Low levels of the log-cosh potential in six dimensions, bounded by tangent power laws

In the continuum in six dimensions, H = −∇² + V(r) (ħ = 1, mass ½), with V(r) = 0.5 ln(cosh(r)). A level (n,ℓ) has n radial nodes and angular momentum ℓ. Bound (0,0), (0,1), (0,2), (1,1), (0,3), (1,2), (0,4), (1,3) and (3,0), with errors relative to each level's kinetic energy.

Bounds are rounded outwards (lower ones down, upper ones up). Errors and gaps come from the printed numbers.

Here V′ = 0.5 sinh(r)/cosh(r) is positive, and V″ = 0.5(1 − sinh²(r)/cosh²(r)). If V is a convex function of h(r), each tangent c + a h lies below V and bounds every level from below, by min–max. Concavity gives upper bounds. Any contact radius t is valid. The tables round the best t, and give the tangent's a and c, the level in the potential a h, and the bound that results. Errors are measured from the middle of the node count's intervals, in the last table.

For h = −1/r, rV″ + 2V′ = 0.5r + sinh(r)/cosh(r) − 0.5r sinh²(r)/cosh²(r) is positive, so V is convex in h. Then a = 0.5t² sinh(t)/cosh(t) and c = 0.5(ln(cosh(t)) + t sinh(t)/cosh(t)). The Coulomb levels give E ≥ c − 0.25a²/N², with N = n + ℓ + 2.5. This is best where t³V′ = 0.5t³ sinh(t)/cosh(t) equals 2N².
level | N | t | a | c | level of a h | lower | error
(0,0) | 2.5 | 2.9 | 4.1796 | 2.5462 | −0.6988 | 1.847 | 27%
(0,1) | 3.5 | 3.7 | 6.8366 | 3.3515 | −0.9539 | 2.397 | 20%
(0,2) | 4.5 | 4.3 | 9.2416 | 3.953 | −1.054 | 2.89 | 16%
(1,1) | 4.5 | 4.3 | 9.2416 | 3.953 | −1.054 | 2.89 | 43%
(0,3) | 5.5 | 4.9 | 12.004 | 4.553 | −1.191 | 3.36 | 13%
(1,2) | 5.5 | 4.9 | 12.004 | 4.553 | −1.191 | 3.36 | 35%
(0,4) | 6.5 | 5.5 | 15.1245 | 5.153 | −1.354 | 3.79 | 12%
(1,3) | 6.5 | 5.5 | 15.1245 | 5.153 | −1.354 | 3.79 | 31%
(3,0) | 5.5 | 4.9 | 12.004 | 4.553 | −1.191 | 3.36 | 71%

For h = r², rV″ − V′ = 0.5(r − sinh(r)/cosh(r) − r sinh²(r)/cosh²(r)) is negative, so V is concave in h. Then a = 0.25 sinh(t)/(t cosh(t)) and c = 0.5 ln(cosh(t)) − 0.25t sinh(t)/cosh(t). The oscillator gives E ≤ c + M√a, with M = 4n + 2ℓ + 6. This is best where t³V′ = 0.5t³ sinh(t)/cosh(t) equals 0.5M².
level | M | t | a | c | level of a h | upper | error
(0,0) | 6 | 3.3 | 0.075552 | 0.4813 | 1.6492 | 2.131 | 8.7%
(0,1) | 8 | 4 | 0.062458 | 0.6543 | 1.9993 | 2.654 | 6.7%
(0,2) | 10 | 4.6 | 0.054337 | 0.8037 | 2.3310 | 3.135 | 5.4%
(1,1) | 12 | 5.2 | 0.04807 | 0.954 | 2.631 | 3.59 | 13%
(0,3) | 12 | 5.2 | 0.048074 | 0.9535 | 2.6311 | 3.585 | 4.5%
(1,2) | 14 | 5.8 | 0.043103 | 1.1035 | 2.9066 | 4.02 | 12%
(0,4) | 14 | 5.8 | 0.043103 | 1.1035 | 2.9066 | 4.011 | 3.9%
(1,3) | 16 | 6.3 | 0.03968 | 1.228 | 3.187 | 4.42 | 10%
(3,0) | 18 | 6.9 | 0.03623 | 1.378 | 3.426 | 4.81 | 18%

For h = r, V″ = 0.5(1 − sinh²(r)/cosh²(r)) is positive, so V is convex in h. Then a = 0.5 sinh(t)/cosh(t) and c = 0.5(ln(cosh(t)) − t sinh(t)/cosh(t)). By scaling, E ≥ c + ε a^(2/3), where ε is a node-count bound for −∇² + r.
level | ε | t | a | c | level of a h | lower | error
(0,0) | 3.8175 | 3.2 | 0.498341 | −0.34044 | 2.39955 | 2.0591 | 0.37%
(0,1) | 4.6581 | 3.9 | 0.4995904 | −0.344771 | 2.932816 | 2.58804 | 0.10%
(0,2) | 5.429 | 4.6 | 0.4998990 | −0.346058 | 3.419595 | 3.07353 | 0.030%
(1,1) | 5.9857 | 5 | 0.499955 | −0.34632 | 3.77053 | 3.4242 | 0.12%
(0,3) | 6.1486 | 5.2 | 0.4999696 | −0.346400 | 3.873218 | 3.52681 | 0.013%
(1,2) | 6.6696 | 5.6 | 0.4999863 | −0.346490 | 4.201508 | 3.85501 | 0.047%
(0,4) | 6.8284 | 5.7 | 0.49998880 | −0.3465042 | 4.3015582 | 3.955054 | 0.0065%
(1,3) | 7.3214 | 6.1 | 0.4999950 | −0.346540 | 4.612162 | 4.26562 | 0.019%
(3,0) | 7.7097 | 6.5 | 0.499998 | −0.34656 | 4.85679 | 4.5102 | 0.24%

A validated node count gives the true levels. They are shown with the gap between the best bounds above, the uncertified kinetic energy and mean radius, and the local power 1 + rV″/V′ there:
level | E between | envelope gap | ⟨T⟩ | ⟨r⟩ | power
(0,0) | 2.06204 and 2.06205 | 9.0% | 0.797 | 3.22 | 1.02
(0,1) | 2.589034 and 2.589035 | 6.8% | 0.976 | 3.92 | 1.01
(0,2) | 3.073874 and 3.073875 | 5.4% | 1.14 | 4.56 | 1.00
(1,1) | 3.42574 and 3.42575 | 13% | 1.25 | 5.03 | 1.00
(0,3) | 3.526979 and 3.526981 | 4.5% | 1.29 | 5.17 | 1.00
(1,2) | 3.855661 and 3.855662 | 12% | 1.40 | 5.60 | 1.00
(0,4) | 3.955146 and 3.955147 | 3.9% | 1.43 | 5.74 | 1.00
(1,3) | 4.265910 and 4.265911 | 10% | 1.54 | 6.15 | 1.00
(3,0) | 4.51411 and 4.51412 | 19% | 1.62 | 6.48 | 1.00

Of the eight steps between these levels in order of energy, the envelopes prove (0,0) < (0,1), (0,1) < (0,2), (0,2) < (1,1), (0,3) < (1,2), (0,4) < (1,3) and (1,3) < (3,0).